Six strictly correlated electrons in a row of three Gaussian dots

On a continuous line, the density ρ is a sum of normalized peaks, with weights 3 for exp(−2x²), 2 for exp(−(x − 4)²) and 1 for exp(−0.5(x − 7)²). Pairs at distance d repel with w = exp(−d/5)/d. V is the least mean repulsion of any plan, a joint distribution of the six positions with density ρ.

Bounds on the repulsion are rounded outwards (lower ones down, upper ones up). Gaps come from the printed numbers.

Let N(x) be the mean number to the left of x. For falling, convex w, Seidl's plan is optimal (Colombo, De Pascale and Di Marino): draw t uniformly from (0, 1), and put the electrons where N(x) = t, t + 1, t + 2, t + 3, t + 4 and t + 5. It keeps the count in every interval as steady as whole numbers allow. Here the electrons' territories meet at x = −0.22, 0.22, 1.69, 4.00 and 5.37.

To bound its energy, cut t into K equal slices. Since w is convex, a pair's mean repulsion in a slice is at least w at its mean distance (Jensen), and at most the chord of w there, drawn across all distances that the positions' ranges allow (w at the least, if they are unbounded). For K = 5, with the chords from unrounded positions:
t | ranges of the positions | mean positions | repulsion ≥ | ≤
0 to 0.2 | −∞ to −0.75, −0.22 to −0.13, 0.22 to 0.31, 1.69 to 3.09, 4.00 to 4.18, 5.37 to 6.17 | −0.9698, −0.1706, 0.2626, 2.7607, 4.0875, 5.7771 | 6.00 | 7.41
0.2 to 0.4 | −0.75 to −0.56, −0.13 to −0.04, 0.31 to 0.42, 3.09 to 3.40, 4.18 to 4.37, 6.17 to 6.75 | −0.645, −0.084, 0.365, 3.261, 4.270, 6.470 | 6.58 | 6.92
0.4 to 0.6 | −0.56 to −0.42, −0.04 to 0.04, 0.42 to 0.56, 3.40 to 3.63, 4.37 to 4.59, 6.75 to 7.25 | −0.4852, 0.0000, 0.4852, 3.5208, 4.4723, 7.0001 | 6.65 | 6.97
0.6 to 0.8 | −0.42 to −0.31, 0.04 to 0.13, 0.56 to 0.75, 3.63 to 3.82, 4.59 to 4.87, 7.25 to 7.84 | −0.365, 0.084, 0.645, 3.726, 4.720, 7.532 | 6.36 | 6.69
0.8 to 1 | −0.31 to −0.22, 0.13 to 0.22, 0.75 to 1.69, 3.82 to 4.00, 4.87 to 5.37, 7.84 to ∞ | −0.263, 0.171, 0.968, 3.910, 5.093, 8.400 | 5.47 | 6.22

Averaging over the slices, with the last upper bound standing for V in gap/V:
K | V ≥ | V ≤ | gap/V | time
1 | 5.97 | no bound | – | 0.05 s
2 | 6.11 | 10.27 | 67% | 0.03 s
5 | 6.212 | 6.842 | 10% | 0.05 s
20 | 6.249 | 6.303 | 0.86% | 0.2 s
100 | 6.2536 | 6.2576 | 0.064% | 1 s
500 | 6.25403 | 6.25439 | 0.0058% | 5 s

The dual certificate is the Kantorovich potential u, whose slope at x is the leftward force from the other electrons when one is at x. With u(−∞) = 0, uncertified and from unrounded positions:
x | ρ | N(x) | the others | u′ | u
−1 | 0.32 | 0.068 | −0.2, 0.2, 2.7, 4.1, 5.6 | 2.21 | 2.03
0 | 2.4 | 1.500 | −0.5, 0.5, 3.5, 4.5, 7.0 | 0.12 | 6.03
1 | 0.32 | 2.932 | −0.2, 0.2, 3.9, 5.2, 8.5 | −1.95 | 2.29
2 | 0.021 | 3.005 | −1.5, −0.2, 0.2, 4.0, 5.4 | −0.25 | 1.45
3 | 0.42 | 3.157 | −0.8, −0.1, 0.3, 4.1, 6.0 | 0.58 | 1.60
4 | 1.1 | 4.001 | −1.7, −0.2, 0.2, 1.8, 5.4 | 0.19 | 2.38
5 | 0.47 | 4.865 | −0.3, 0.2, 0.8, 3.9, 8.1 | −0.79 | 1.52
6 | 0.26 | 5.154 | −0.8, −0.1, 0.3, 3.0, 4.1 | −0.42 | 0.94
7 | 0.40 | 5.500 | −0.5, 0.0, 0.5, 3.5, 4.5 | −0.25 | 0.62
8 | 0.24 | 5.841 | −0.3, 0.1, 0.8, 3.9, 5.0 | −0.17 | 0.41
9 | 0.054 | 5.977 | −0.2, 0.2, 1.2, 4.0, 5.3 | −0.11 | 0.27

Moving the peaks, with their shapes fixed (K = 200):
centres | V ≥ | V ≤
0, 2, 3.5 | 9.2504 | 9.2519
0, 3, 5.25 | 7.1383 | 7.1397
0, 6, 10.5 | 5.5321 | 5.5339
0, 8, 14 | 5.2595 | 5.2615